Frustrating spins 1 on a 7-site fragment of the face-centred cubic lattice

All 7 sites have spin s = 1. H = Σ J Sᵢ·Sⱼ over 10 bonds:
J = 1 on 1–7, 2–7, 3–7, 4–5, 4–6, 4–7
J = x on 1–2, 1–3, 2–4, 3–4
As x rises from 0, bound the first point x* at which the ground state's total spin changes.

Bounds are rounded outwards (lower ones down, upper ones up), and the intercepts and slopes of the states' lines are rounded up. Percentages come from the printed bounds.

Write H = A + xB. For x ≤ 0, Lieb–Mattis applies to the sublattices {1,2,3,4} and {5,6,7}, of spins 4×1 = 4 and 3×1 = 3, so S = 1. Let E be the lowest energy with S = 1, and F that of the other 7 sectors. Certified diagonalization (<0.1 s) gives, at x = 0:
S | multiplets | energy ≥ | slope ⟨B⟩ ≤
0 | 36 | −6.796 | 0.600
1 | 91 | −7.774 | 3.778
2 | 105 | −7.553 | 3.367
3 | 84 | −7.150 | 2.650
4 | 49 | −5.868 | 2.994
The 3 sectors left out have energy ≥ −3.396.

Split B into solvable pieces, with S(…) summing spins:
  S(1,4)·S(2,3) ≥ −2×(2 + 1) = −6
So B ≥ −6. By Weyl, F ≥ −7.553 − 6x while E's state at x = 0 gives E ≤ −7.773 + 3.778x, so x* ≥ 0.22/9.778 ≥ 0.0224.

E and F are concave, so they lie above their chords and below their states' lines ⟨A⟩ + x⟨B⟩. The spin holds while one of E's lines is under F's chords, and has changed once one of F's lines is under E's chords. A coarse scan first finds the spin changed at x = 0.5, so start there.
x = 0.5: E ≥ −6.946 with line −5.866 − 2.157x, and F ≥ −6.979 (S = 2) with line −5.741 − 2.474x.
  −7.773 + 3.778x minus F's chord is −0.22 at 0 and 1.095 at 0.5, so x* ≥ 0.5×0.22/1.315 ≥ 0.083.
  −5.741 − 2.474x minus E's chord is 2.033 at 0 and −0.032 at 0.5, so x* ≤ 0.5×2.033/2.065 ≤ 0.50.
x = 0.3: E ≥ −6.748 with line −7.147 + 1.335x, and F ≥ −6.713 (S = 2) with line −6.976 + 0.88x.
  −7.773 + 3.778x minus F's chord is −0.22 at 0 and 0.0734 at 0.3, so x* ≥ 0.3×0.22/0.2934 ≥ 0.22.
  −5.741 − 2.474x minus E's chord is 0.2648 at 0.3 and −0.032 at 0.5, so x* ≤ 0.3 + 0.2×0.2648/0.2968 ≤ 0.48.
x = 0.25: E ≥ −6.867 with line −7.641 + 3.098x, and F ≥ −6.795 (S = 2) with line −7.352 + 2.233x.
  [0, 0.25] is safe: at worst, at 0.25, −6.866 < −6.795.
  [0.25, 0.3] is safe: at worst, where two of E's lines meet at 0.494/1.763, −6.772 < −6.746.
  −7.147 + 1.335x minus F's chord is −0.0335 at 0.3 and 0.4995 at 0.5, so x* ≥ 0.3 + 0.2×0.0335/0.533 ≥ 0.31.
x = 0.4: E ≥ −6.775 with line −6.301 − 1.181x, and F ≥ −6.772 (S = 2) with line −6.138 − 1.583x.
  −5.741 − 2.474x minus E's chord is 0.0444 at 0.4 and −0.032 at 0.5, so x* ≤ 0.4 + 0.1×0.0444/0.0764 ≤ 0.46.
x = 0.35: E ≥ −6.7327 with line −6.5792 − 0.4382x, and F ≥ −6.7115 (S = 2) with line −6.4544 − 0.7341x.
  [0.3, 0.35] is safe: at worst, where two of E's lines meet at 0.5678/1.7732, −6.719 < −6.713.
  [0.35, 0.4] is safe: at worst, at 0.4, −6.773 < −6.772.
  −6.301 − 1.181x minus F's chord is −0.0014 at 0.4 and 0.0875 at 0.5, so x* ≥ 0.4 + 0.1×0.0014/0.0889 ≥ 0.401.
x = 0.43: E ≥ −6.8154 with line −6.1613 − 1.5207x, and F ≥ −6.8243 (S = 2) with line −6.0058 − 1.9032x.
  −6.301 − 1.181x minus F's chord is −0.0014 at 0.4 and 0.01547 at 0.43, so x* ≥ 0.4 + 0.03×0.0014/0.01687 ≥ 0.402.
  −6.0058 − 1.9032x minus E's chord is 0.00792 at 0.4 and −0.008776 at 0.43, so x* ≤ 0.4 + 0.03×0.00792/0.016696 ≤ 0.415.
x = 0.41: E ≥ −6.7871 with line −6.2541 − 1.2997x, and F ≥ −6.7883 (S = 2) with line −6.0916 − 1.699x.
  −6.2541 − 1.2997x minus F's chord is −0.00198 at 0.4 and 0.001323 at 0.41, so x* ≥ 0.4 + 0.01×0.00198/0.003303 ≥ 0.4059.
  −6.0916 − 1.699x minus E's chord is 0.0038 at 0.4 and −0.00109 at 0.41, so x* ≤ 0.4 + 0.01×0.0038/0.00489 ≤ 0.4078.

So 0.4059 ≤ x* ≤ 0.4078. The width is 0.47% of the lower end, and Weyl's bound reached 5.5% of that end. To first order in x, S = 0 would cross at (−6.796 + 7.774)/(3.778 − 0.6) ≈ 0.308. Classical spins start to cant near 0.250. Further diagonalization finds a ground state with S = 2 at x = 0.409, 0.5, 1, 1.5, 2 and 3; S = 1 at x = 5 and 10.